Is there a complete gap above band 1 of a tetragonal lattice with space group P4̄?

An atom in the infinite continuum has H = −∇² + V with

V = 0.6 cos z + 0.5 (cos x + cos y) − 0.6 (cos x sin z − cos y sin z) + 1.5 sin x sin y sin z.

The coordinates are the phases bᵢ·r of the cell's reciprocal basis, so ∇² = ∂x² + ∂y² + 0.75∂z², with energies in units of ħ²b₁²/2m. Reciprocal vectors G = (h, j, l) have integer entries, and |G|² = h² + j² + 0.75l². Bound Δ = min E₂(k) − max E₁(k), over the whole Brillouin zone of the primitive cell.

Bounds are rounded outwards (lower ones down, upper ones up), and squared distances are rounded up. Percentages and bounds on Δ come from the printed numbers, unless marked “before rounding” or “by slope”.

Term by term V ≥ −(0.6×1 + 0.5×2 + 0.6×2 + 1.5×1) = −4.3, and subdividing the cell proves V ≥ v = −1.98. Treated as separate oscillators (uncertified), the wells give Δ ≈ 0.64.

well at (in units of π) | per primitive cell | V | curvatures κ | quanta √(2κ) | lowest level
(0.48, 1.29, 0.61) | 4 | −1.97 | 1.02, 1.33, 1.80 | 1.43, 1.63, 1.90 | 0.51
(1, 1, 1) | 1 | −1.60 | 0.450, 0.500, 0.500 | 0.949, 1.00, 1.00 | −0.13

Symmetry and time reversal leave 1/8 of the zone, a polyhedron with corners Γ = (0, 0, 0), Z = (0, 0, 1/2), M = (1/2, 1/2, 0), M′ = (1/2, −1/2, 0), A = (1/2, 1/2, 1/2) and A′ = (1/2, −1/2, 1/2), where |k|² ≤ 11/16. Plane waves up to a cutoff give upper bounds. On the rest H(k) ≥ d(G) = (|G| − |k|max)² − 1.98. If every d exceeds 0.2, subtracting Σ V|G⟩⟨G|V/(d − 0.2) over them (Schur) gives a lower matrix, whose levels below 0.2 are lower bounds at every k. Where a coarse search puts the edges, the two matrices give:

G² up to | waves | least d | E₁ at A | E₂ at X = (1/2, 0, 0)
3 | 29 | (√4 − 0.829)² − 1.98 ≈ −0.6 | ≤ −0.221, no lower bound | ≤ −0.034, no lower bound
5.75 | 81 | (√6.75 − 0.829)² − 1.98 ≈ 1.1 | [−0.338, −0.289] | [−0.108, −0.087]
9.75 | 147 | (√10 − 0.829)² − 1.98 ≈ 3.5 | [−0.3057, −0.3024] | [−0.0934, −0.0918]
14.75 | 277 | (√15.75 − 0.829)² − 1.98 ≈ 7.9 | [−0.304237, −0.304149] | [−0.092560, −0.092529]

With 277 waves, the symmetry points and corners show that Δ ≤ −0.092 + 0.305 = 0.213:

k | levels for V = 0 | E₁ | E₂
Γ | 0, 3/4 (×2) | [−0.548, −0.547] | [0.080, 0.081]
Z | 3/16 (×2) | [−0.512, −0.511] | [−0.074, −0.073]
X = (1/2, 0, 0) | 1/4 (×2) | [−0.452, −0.451] | [−0.093, −0.092]
R = (1/2, 0, 1/2) | 7/16 (×4) | [−0.417, −0.416] | [−0.072, −0.071]
M | 1/2 (×4) | [−0.341, −0.339] | [−0.041, −0.040]
A | 11/16 (×8) | [−0.305, −0.304] | [−0.026, −0.025]

In between, use that H(k) − |k|² is affine in k. Cut the domain into eight cells and freeze the lowest state of each centre. Its energy is at least E₁ and convex in k, so the corners prove E₁ ≤ −0.105:

corners (worst 6 cells) | top Ritz value there
Γ, Z, A, (1/2, 0, 1/2) | −0.409, −0.458, −0.105, −0.315
Γ, (1/2, 0, 1/4), M′, A′ | −0.392, −0.373, −0.217, −0.122
Γ, M, A, (1/2, 0, 1/4) | −0.392, −0.217, −0.122, −0.373
Γ, (1/2, 0, 1/4), (1/2, 0, 1/2), A′ | −0.364, −0.397, −0.346, −0.133
Γ, (1/2, 0, 1/4), A, (1/2, 0, 1/2) | −0.364, −0.397, −0.133, −0.346
(1/4, −1/4, 1/4), Z, (1/2, 0, 1/2), A′ | −0.409, −0.434, −0.342, −0.156

For E₂, cut the domain afresh, and in each cell add to the lower matrix a large multiple of the projector on the centre's lowest state. That has rank one, so the least eigenvalue μ is still at most E₂. For any point c, μ − |k − c|² is concave in k, so its least value at the corners bounds the whole cell. With rounded entries this gives E₂ ≥ −0.253:

corners (worst 6 cells) | μ there | c | squared distance to c | least difference
Γ, Z, A, (1/2, 0, 1/2) | 0.016, −0.089, −0.137, −0.141 | (0.3, 0.25, 0.39) | 0.267, 0.162, 0.112, 0.112 | −0.253
Γ, Z, (1/2, 0, 1/2), A′ | 0.015, −0.089, −0.137, −0.138 | (0.3, −0.25, 0.39) | 0.267, 0.162, 0.112, 0.112 | −0.252
Γ, (1/2, 0, 1/4), A, (1/2, 0, 1/2) | 0.029, −0.111, −0.123, −0.104 | (0.33, 0.27, 0.33) | 0.264, 0.107, 0.104, 0.124 | −0.235
Γ, (1/2, 0, 1/4), (1/2, 0, 1/2), A′ | 0.027, −0.108, −0.100, −0.124 | (0.32, −0.27, 0.32) | 0.253, 0.109, 0.130, 0.110 | −0.234
Γ, (1/2, 0, 1/4), M′, A′ | 0.059, −0.108, −0.123, −0.112 | (0.38, −0.31, 0.24) | 0.284, 0.111, 0.094, 0.102 | −0.225
Γ, M, A, (1/2, 0, 1/4) | 0.063, −0.123, −0.111, −0.116 | (0.39, 0.3, 0.23) | 0.282, 0.092, 0.107, 0.103 | −0.219

Conversely, E₁ ≥ −0.304237 at A and E₂ ≤ −0.092529 at X = (1/2, 0, 0), so Δ ≤ 0.211708. The slack is the distance to that, as a share of its size. Now bisect the worst cell repeatedly, each half keeping its parent's bound if that is better. Here the corner values and distances aren't rounded. For comparison, the last column uses only that √(E + 1.98) has slope at most 1 in k, with at least as many cells.

cells | max E₁ ≤ | min E₂ ≥ | Δ ≥ | slack | time | Δ ≥, by slope
3 + 3 | −0.039 | −0.443 | −0.404 | 291% | 0.3 s | −3.145
8 + 8 | −0.105 | −0.250 | −0.145 | 168% | 1.8 s | −2.159
40 + 40 | −0.230 | −0.164 | 0.066 | 69% | 9.8 s | −1.125
200 + 200 | −0.3018 | −0.0983 | 0.2035 | 3.9% | 49 s | −0.490
800 + 800 | −0.30414 | −0.09257 | 0.21157 | 0.065% | 200 s | −0.174

So 0.21157 ≤ Δ ≤ 0.211708, and the gap is complete. Before rounding, the cutoff's uncertainty in the two levels behind the upper bound makes up 94% of this interval. Discarding the cells whose bounds rule them out puts the maximum within 0.15 of A and the minimum within 0.15 of X = (1/2, 0, 0), up to symmetry, so the gap is indirect. The oscillator estimate is about 3.0 times the gap.

The same proof at other depths gives:

V scaled by | max E₁ | min E₂ | Δ
0.25 | [0.468, 0.469] | [0.225, 0.227] | [−0.244, −0.241]
0.5 | [0.226, 0.227] | [0.192, 0.193] | [−0.035, −0.033]
0.75 | [−0.033, −0.030] | [0.080, 0.085] | [0.110, 0.118]
1 | [−0.304237, −0.30414] | [−0.09257, −0.092529] | [0.21157, 0.211708]

The gap opens between 0.5 and 0.75 times this depth.